Building Bazley's bound for ¹Σ⁺, ³Σ⁺ and ³Π in LiHe₂H⁶⁺ (line, R = 2 bohr)

Two electrons move in the continuum around fixed nuclei: Li, He(1), H and He(2) lie on a line in that order, with spacing R, where R = 2. In atomic units Ĥ = h₁ + h₂ + 1/r₁₂, with h = −∇²/2 − 3/r_Li − 2/r_He(1) − 1/r_H − 2/r_He(2). Energies omit the nuclear repulsion, 2·2/2 + 6/2 + 3/4 + 4/4 + 6/6 = 7.75. The point group is C∞v, of whose rotations about the z axis only multiples of 45° are used to sort the states. In each of the sectors ¹Σ⁺ (totally symmetric), ³Σ⁺ and ³Π (transforming like x), the levels are E₀ ≤ E₁ ≤ …, with each multiplet counted once. Which configurations carry the lower bound on E₀?

Bounds are rounded outwards (lower ones down, upper ones up). Gaps and percentages come from the printed numbers.

The states of h below −1.72 are counted by the eigenvalues above 1 of its Birman–Schwinger kernel. Expanding that in 1540 Sturmians, with a bound on the rest, shows that eigenvalue number 17 is at most 0.976, so there are only 16: 8×σ + 3×π + δ. Gaussian orbitals |i⟩ approximate those, and 2×π + 6×σ more, marked °, allow for correlation. Bounds on their residuals prove h ≥ Σ eᵢ|i⟩⟨i| − 1.72(1 − P), where P projects on all 26. These are the main ones used below, with their radius about the centre of charge, their mean inverse distance from each kind of centre (which shows where they sit) and their e:

orbital | √⟨r²⟩ | ⟨1/r_Li⟩ | ⟨1/r_He(1)⟩ | ⟨1/r_H⟩ | ⟨1/r_He(2)⟩ | e
1σ | 2.53 | 2.98 | 0.52 | 0.25 | 0.17 | −6.103
2σ | 1.04 | 0.56 | 2.02 | 0.49 | 0.25 | −4.489
3σ | 3.37 | 0.18 | 0.28 | 0.61 | 1.84 | −3.559
4σ | 2.01 | 0.38 | 0.60 | 1.05 | 0.58 | −3.012
1π | 2.3 | 0.68 | 0.62 | 0.33 | 0.20 | −2.743
5σ | 2.2 | 0.74 | 0.84 | 0.49 | 0.30 | −2.572
6σ | 3.3 | 0.76 | 0.40 | 0.28 | 0.19 | −2.327
2π | 2.4 | 0.50 | 0.52 | 0.46 | 0.28 | −2.284
7σ | 2.7 | 0.43 | 0.54 | 0.52 | 0.34 | −2.048
3π | 3.1 | 0.32 | 0.39 | 0.47 | 0.46 | −1.953
4π° | 2.3 | 0.58 | 0.86 | 0.36 | 0.23 | −1.543
5π° | 2.8 | 1.13 | 0.57 | 0.29 | 0.21 | −1.166
11σ° | 2.9 | 0.95 | 0.56 | 0.80 | 0.30 | −1.040
13σ° | 2.9 | 1.37 | 0.60 | 0.77 | 0.75 | −0.715
14σ° | 2.8 | 0.81 | 1.01 | 0.73 | 0.86 | −0.434

Without repulsion a configuration has its bare energy, the sum of its e. A state with an electron outside P is only known to lie above −6.103 − 1.72 = −7.823, a ceiling on every bound from these orbitals. Bazley's projection restores part of the repulsion: by Cauchy–Schwarz, 1/r₁₂ is at least the operator that is (Q r₁₂ Q)⁻¹ on a set Q of configurations and 0 elsewhere, so that replacement lowers every level. A bound is set either by an eigenvalue of the matrix inside Q or by something left outside. Q starts from the lowest configuration. Each later step adds the lowest one outside if that holds the bound down, and otherwise the one that gains most at that step. The first few give a certificate: with their bare energies D on a diagonal and a rounded matrix M ≥ Q r₁₂ Q, completing squares in D + M⁻¹ − x leaves as many negative ones as there are eigenvalues below x. That is done with the exact M⁻¹ and shown rounded, without terms under 0.0005, and rounding M and x can leave it a little below the table's row for the same configurations. The conclusions use each table's last row, and not these short certificates.

¹Σ⁺ has 14·15/2 (σ⊗σ) + 5·6/2 (π⊗π) + 1·2/2 (δ⊗δ) = 121 configurations. From above, 256 correlated Gaussians give −10.5394, which leaves 1.6666 to recover from bare (1σ)².

added to Q | its bare energy | bound set by | E₀ ≥ | recovered
(1σ)² | −6.103 − 6.103 = −12.206 | Q's matrix | −10.859 | 80.8%
1σ 6σ | −6.103 − 2.327 = −8.430 | Q's matrix | −10.842 | 81.8%
1σ 5σ | −6.103 − 2.572 = −8.675 | Q's matrix | −10.832 | 82.4%
1σ 13σ° | −6.103 − 0.715 = −6.818 | Q's matrix | −10.822 | 83.0%
1σ 11σ° | −6.103 − 1.040 = −7.143 | Q's matrix | −10.808 | 83.9%
1σ 14σ° | −6.103 − 0.434 = −6.537 | Q's matrix | −10.796 | 84.6%
1σ 7σ | −6.103 − 2.048 = −8.151 | Q's matrix | −10.782 | 85.4%
all 121 |  | Q's matrix | −10.684 | 91.3%

For the first three, with x = −10.834:

rows of M | rows of M⁻¹, to four decimals | diagonal of D + M⁻¹ − x
0.743  −0.148  −0.119 | 1.3787  0.1054  0.0739 | 0.0067
−0.148  1.940  −0.006 | 0.1054  0.5235  0.0070 | 2.9275
−0.119  −0.006  2.230 | 0.0739  0.0070  0.4524 | 2.6114

The quadratic form is about 2.928(v₂ + 0.036v₁ + 0.002v₃)² + 2.611(v₃ + 0.028v₁)² + 0.0009v₁². Outside Q nothing is below 1σ 2σ at −10.592, so E₀ ≥ −10.834, against the table's −10.832.

³Σ⁺ has 14·13/2 (σ⊗σ) + 5·4/2 (π⊗π) = 101 configurations. From above, 256 correlated Gaussians give −10.0723, which leaves 0.5197 to recover from bare 1σ 2σ.

added to Q | its bare energy | bound set by | E₀ ≥ | recovered
1σ 2σ | −6.103 − 4.489 = −10.592 | Q's matrix | −10.115 | 91.8%
1σ 4σ | −6.103 − 3.012 = −9.115 | Q's matrix | −10.109 | 92.9%
1σ 5σ | −6.103 − 2.572 = −8.675 | Q's matrix | −10.106 | 93.5%
2σ 6σ | −4.489 − 2.327 = −6.816 | Q's matrix | −10.103 | 94.1%
1σ 7σ | −6.103 − 2.048 = −8.151 | Q's matrix | −10.101 | 94.5%
2σ 5σ | −4.489 − 2.572 = −7.061 | Q's matrix | −10.099 | 94.9%
2σ 11σ° | −4.489 − 1.040 = −5.529 | Q's matrix | −10.097 | 95.2%
all 101 |  | Q's matrix | −10.086 | 97.4%

For the first three, with x = −10.108:

rows of M | rows of M⁻¹, to four decimals | diagonal of D + M⁻¹ − x
2.10  −0.35  −0.12 | 0.4889  0.0595  0.0496 | 0.0049
−0.35  3.65  −0.93 | 0.0595  0.3127  0.1295 | 1.3057
−0.12  −0.93  2.30 | 0.0496  0.1295  0.4897 | 1.9227

The quadratic form is about 1.923(v₃ + 0.026v₁ + 0.067v₂)² + 1.297(v₂ + 0.043v₁)² + 0.0012v₁². Outside Q nothing is below 1σ 3σ at −9.662, so E₀ ≥ −10.108, against the table's −10.106.

³Π has 14·5 (σ⊗π) + 5·1 (π⊗δ) = 75 configurations. From above, 256 correlated Gaussians give −8.2998, which leaves 0.5462 to recover from bare 1σ 1π.

added to Q | its bare energy | bound set by | E₀ ≥ | recovered
1σ 1π | −6.103 − 2.743 = −8.846 | 1σ 2π | −8.387 | 84.0%
1σ 2π | −6.103 − 2.284 = −8.387 | Q's matrix | −8.335 | 93.6%
1σ 4π° | −6.103 − 1.543 = −7.646 | Q's matrix | −8.328 | 94.8%
1σ 5π° | −6.103 − 1.166 = −7.269 | Q's matrix | −8.325 | 95.4%
1π 6σ | −2.743 − 2.327 = −5.070 | Q's matrix | −8.323 | 95.8%
1π 11σ° | −2.743 − 1.040 = −3.783 | Q's matrix | −8.322 | 95.9%
5σ 2π | −2.572 − 2.284 = −4.856 | Q's matrix | −8.321 | 96.1%
all 75 |  | Q's matrix | −8.314 | 97.4%

For the first three, with x = −8.328:

rows of M | rows of M⁻¹, to four decimals | diagonal of D + M⁻¹ − x
1.934  −0.575  −0.338 | 0.5634  0.1098  0.0784 | 0.0454
−0.575  2.928  0.033 | 0.1098  0.3630  0.0105 | 0.3040
−0.338  0.033  2.382 | 0.0784  0.0105  0.4308 | 1.1128

The quadratic form is about 1.113(v₃ + 0.070v₁ + 0.009v₂)² + 0.304(v₂ + 0.359v₁)² + 0.0008v₁². Outside Q nothing is below 1σ 3π at −8.056, so E₀ ≥ −8.328.

Taking out of the full Q every configuration with an orbital of one symmetry lowers the bounds by:

orbitals | ¹Σ⁺ | ³Σ⁺ | ³Π
σ | 1.522 (to bare (1σ)²) | 0.506 (to bare 1σ 2σ) | 0.532 (to bare 1σ 1π)
π | 0.026 | 0.001 | 0.532 (to bare 1σ 1π)
δ | under 0.001 | unused | 0.001

The full bounds took 23 s. In the vector that attains each (uncertified), the slack comes from the projected repulsion and from replacing h by e. Those two parts reach from the unrounded bound up to that vector's own true energy, and so need not add up to the gap to the Gaussians' upper bound. That gap is also given relative to the ionization energy (the ion's ground energy, from a separate trial function, less this level's upper bound: −6.098 + 10.539 = 4.441 for ¹Σ⁺, −6.098 + 10.072 = 3.974 for ³Σ⁺, −6.098 + 8.299 = 2.201 for ³Π).

sector | leading weights | true − projected repulsion | ⟨h₁ + h₂⟩ − bare | gap
¹Σ⁺ | (1σ)² 0.941, 1σ 2σ 0.045, 1σ 6σ 0.0036 | 1.5423 − 1.3905 = 0.1518 | 0.0179 | 0.1446 (3.3%)
³Σ⁺ | 1σ 2σ 0.994, 1σ 4σ 0.0029, 1σ 5σ 0.00060 | 0.5005 − 0.4970 = 0.0035 | 0.0103 | 0.0137 (0.34%)
³Π | 1σ 1π 0.856, 1σ 2π 0.136, 1σ 4π° 0.0053 | 0.4691 − 0.4603 = 0.0088 | 0.0113 | 0.0142 (0.65%)